Three proposed lower bounds for masses 3, 1 and 1 and charges −1, −1 and 5/4

In the 3D continuum (ħ = 1), three particles with masses 3, 1 and 1 and charges −1, −1 and 5/4 have
H = p₁²/6 + p₂²/2 + p₃²/2 + 1/r₁₂ − 5/(4r₁₃) − 5/(4r₂₃).
E is the bottom of the spectrum at zero total momentum, with no exchange symmetry imposed.
Test these claims.
(a) Give each attracted particle half of p₃²/2, for reduced masses 1.2 and 2/3, and drop the repulsion: E ≥ −1.2·(5/4)²/2 − (2/3)·(5/4)²/2.
(b) With reduced masses the bare state is exp(−15r₁₃/16 − 5r₂₃/8), where ⟨r₁₂⟩ = 2.9632. Bazley's projection gives E ≥ −125/128 + min(1/2.9632, 75/256).
(c) Particle 1 has at least −75/128, and screens particle 2's attraction from 5/4 to 1/4, so E ≥ −75/128 − (1/2)·(1/4)²/2.

Final and intermediate bounds are rounded outwards (lower ones down, upper ones up) unless marked otherwise, with their coefficients rounded in the safe direction and the masses around a fixed centre up. Gaps come from the printed bounds.

1. A trial state. Any state's mean energy bounds E from above. Put r₁₂ = x + y, r₁₃ = x + z, r₂₃ = y + z, with volume r₁₂r₁₃r₂₃ dx dy dz. For the weight exp(−αx − βy − γz), let Π = αβγ. In units of 1/Π³, the overlap (the integral of 1) is 2(α + β + γ)(αβ + αγ + βγ) − 4Π, and the integral of 1/r₁₂ is 2α²β² + (α + β + γ)Π. By parts, ψ = e^(−F) has ⟨p²⟩ = ⟨∇²F⟩/2. Take ψ = exp(−r₁₂/2 − 9r₁₃/2 − r₂₃/2).
ψ² has (α, β, γ) = (10, 2, 10), Π = 200 and overlap 2·22·140 − 4·200 = 5360. 1/r₁₂ gives 2·20² + 4400 = 5200, 1/r₁₃ gives 2·100² + 4400 = 24400 and 1/r₂₃ gives 2·20² + 4400 = 5200.
Then p₁² gives (1/2)·5200 + (9/2)·24400 = 112400, p₂² gives (1/2)·5200 + (1/2)·5200 = 5200 and p₃² gives (9/2)·24400 + (1/2)·5200 = 112400. The kinetic energy is (1/6)·112400 + (1/2)·5200 + (1/2)·112400 = 232600/3 and the net attraction is −5200 + (5/4)·24400 + (5/4)·5200 = 31800.
Multiplying the exponents by λ gives ⟨H⟩ ≤ 14.466λ² − 5.9328λ. At λ ≈ 0.2051, E ≤ −5.9328²/(4·14.466) ≤ −0.6082.

2. A bound that holds. Since p₃² = (p₁ + p₂)² = 0.268p₁² − 67p₂²/183 + (250/183)(0.732p₁ + p₂)², the kinetic energy is at least that of masses 1.67 and 1.58 around a fixed centre. Without 1/r₁₂ the ground state is exp(−2.0875r₁₃ − 1.975r₂₃), at −167/128 − 79/64 = −325/128, and the next level is 237/256 higher. The bare ground state has ⟨r₁₂⟩ = 3/4.175 + 3/3.95 − (3·2.0875² + 7·2.0875·1.975 + 3·1.975²)/(2·(65/16)³) ≤ 1.079, so by Cauchy–Schwarz 1/r₁₂ is at least 1/1.079 times its projector. That lifts this one state and leaves the next level where it is.
E ≥ −325/128 + min(1/1.079, 237/256) = −413/256 ≥ −1.6133.

3. The claims.
(a) comes to −1.4584 (rounded down), and is sound. The two atoms don't commute, but a sum of operators is at least the sum of their minima.
(b) comes to about −0.6836, which the bounds here don't decide. The argument fails. That state isn't an eigenfunction without repulsion. The term p₁·p₂ takes both signs, and a correlated state can make it negative.
(c) comes to −0.6016 (rounded down), and is false: the trial state lies at least 0.0066 below it. By Newton's theorem 1/r₂₃ is the most that a spherical cloud can repel, so this is an upper bound.

Result: −1.4584 ≤ E ≤ −0.6082. Relative to the trial state's total binding, 0.6082, the gaps are 165% (Bazley) and 140% (claim (a)).